Building a superpotential for a Martin-type power law for strangeonium, one function at a time

In the continuum in three dimensions, H = −2∇² + V(r), in GeV and GeV⁻¹, for two quarks of mass 0.5, with V(r) = 7r^(1/10) − 8. Bound the lowest level E with ℓ = 0 and with ℓ = 1 by factorizing H. Errors are relative to the kinetic energy.

Bounds are rounded outwards (lower ones down, upper ones up). Errors come from the printed numbers, unless stated otherwise.

For ℓ = 0 and any φ(r), let A = d/dr − 1/r + φ. On reduced radial functions H = 2A†A + L, where L = V + 2(φ′ + 2φ/r − φ²), so E ≥ inf L (Barta), as A†A ≥ 0. If the solution of Au = 0 has a finite norm and energy, it gives the upper bound ⟨L⟩. Maximizing inf L is a convex problem. Of 28 candidate terms, each step adds the one that does best and can be rounded and proved in interval arithmetic, with near ties going to the shorter formula. A few of the others, picked by rank, are compared with it, using unrounded and uncertified optima. The tables give each step's bounds, L at a few radii, and the time to round and prove the lower bound. Errors are measured from the middle of the node count's interval.

1. Alone, r^(1/20) leaves an error of 38%. Using a constant instead would make it 1.1 times as large, and using 1/(10 + r) instead would make it 1.6 times as large. With φ = 0.4r^(1/20), L = 1.64/r^(19/20) − 8 + 6.68r^(1/10) ≥ 0.003, tightest at r ≈ 2.2. Here u = r exp(−8r^(21/20)/21).
2. Adding r e^(−0.1r) removes 90% of the error. That gain would be 99% as large with r/√(25 + r²), 55% with 1/(5 + r) and under 1% with 1/r. With φ = 0.16r^(1/20) + 0.1242r e^(−0.1r), L = 0.656/r^(19/20) − 8 + 6.9488r^(1/10) + 0.7452e^(−0.1r) − 0.02484r e^(−0.1r) − 0.079488r^(21/20) e^(−0.1r) − 0.03085128r²e^(−0.2r) ≥ 0.135, tightest at r ≈ 1.5 and 5.3. Here u = r exp(−16r^(21/20)/105 + 12.42e^(−0.1r) + 1.242r e^(−0.1r)).
3. Adding r/√(1 + r²) removes 76% of the error. That gain would be 96% as large with r/(4 + r²), 60% with 1/(1 + r) and under 1% with 1/r. With φ = 0.04r^(1/20) + 0.1196r e^(−0.1r) + 0.1365r/√(1 + r²), φ′ = 0.002/r^(19/20) + 0.01196(10 − r)e^(−0.1r) + 0.1365/(1 + r²)^(3/2) and L ≥ 0.1457, tightest at r ≈ 1.8 and 4.4.

A validated node count gives 0.149155 < E < 0.149156, with a kinetic energy near 0.388.
step | lower | error | upper | error | L(0.5) | L(1.6) | L(2.9) | L(4.7) | L(8) | time
1 | 0.003 | 38% | 0.173 | 6.1% | 1.401 | 0.051 | 0.027 | 0.175 | 0.452 | 10 ms
2 | 0.135 | 3.6% | 0.14959 | 0.11% | 0.404 | 0.136 | 0.145 | 0.137 | 0.176 | 40 ms
3 | 0.1457 | 0.89% | 0.14931 | 0.040% | 0.1540 | 0.1462 | 0.1475 | 0.1460 | 0.2019 | 80 ms

Refitting without one term multiplies the final unrounded error by 290 (r^(1/20)), 34 (r e^(−0.1r)) and 4.0 (r/√(1 + r²)). At step 3 the dual optimum (uncertified), the lowest-energy distribution that these terms can't rule out, puts probabilities 0.0147, 0.4617 and 0.5236 at r ≈ 0.3557, 1.723 and 4.464. Its ⟨r⟩ ≈ 3.14 and ⟨V⟩ ≈ −0.238 compare with the true 3.15 and −0.239.

For ℓ = 1, L = V + 2(φ′ + 4φ/r − φ²).

1. Alone, r^(1/20) leaves an error of 20%. Using a constant instead would make it 1.1 times as large, and using 1/(20 + r) instead would make it 1.6 times as large. With φ = 0.4r^(1/20), L = 3.24/r^(19/20) − 8 + 6.68r^(1/10) ≥ 0.539, tightest at r ≈ 4.3. Here u = r² exp(−8r^(21/20)/21).
2. Adding r/√(100 + r²) removes 92% of the error. That gain would be about as large with r e^(−0.05r). With φ = 0.2r^(1/20) + 0.527r/√(100 + r²), L = 1.62/r^(19/20) − 8 + 6.92r^(1/10) + 5.27/√(100 + r²) − 0.4216r^(21/20)/√(100 + r²) − 0.555458r²/(100 + r²) − 1.054r²/(100 + r²)^(3/2) ≥ 0.6139, tightest at r ≈ 3.6 and 8.5. Here u = r² exp(−4r^(21/20)/21 − 0.527√(100 + r²)).
3. Adding r/√(4 + r²) removes 82% of the error. That gain would be 90% as large with r/(1 + r²). With φ = 0.051r^(1/20) + 0.5r/√(100 + r²) + 0.1812r/√(4 + r²), φ′ = 0.00255/r^(19/20) + 50/(100 + r²)^(3/2) + 0.7248/(4 + r²)^(3/2) and L ≥ 0.6192, tightest at r ≈ 3.5 and 6.9.

A validated node count gives 0.6203900 < E < 0.6203901, with a kinetic energy near 0.410.
step | lower | error | upper | error | L(1) | L(3.3) | L(5.1) | L(7.3) | L(10) | time
1 | 0.539 | 20% | 0.636 | 3.8% | 1.920 | 0.569 | 0.551 | 0.639 | 0.773 | 9 ms
2 | 0.6139 | 1.6% | 0.62067 | 0.068% | 1.0159 | 0.6145 | 0.6167 | 0.6154 | 0.6167 | 40 ms
3 | 0.6192 | 0.29% | 0.620408 | 0.0044% | 0.6215 | 0.6193 | 0.6198 | 0.6195 | 0.6280 | 80 ms

At step 3 the dual optimum (uncertified), the lowest-energy distribution that these terms can't rule out, puts probabilities 0.0082, 0.4772 and 0.5146 at r ≈ 0.899, 3.40 and 7.05. Its ⟨r⟩ ≈ 5.26 and ⟨V⟩ ≈ 0.211 compare with the true 5.26 and 0.210.

These factorizations alone put the excitation energy between 0.4698 and 0.4748.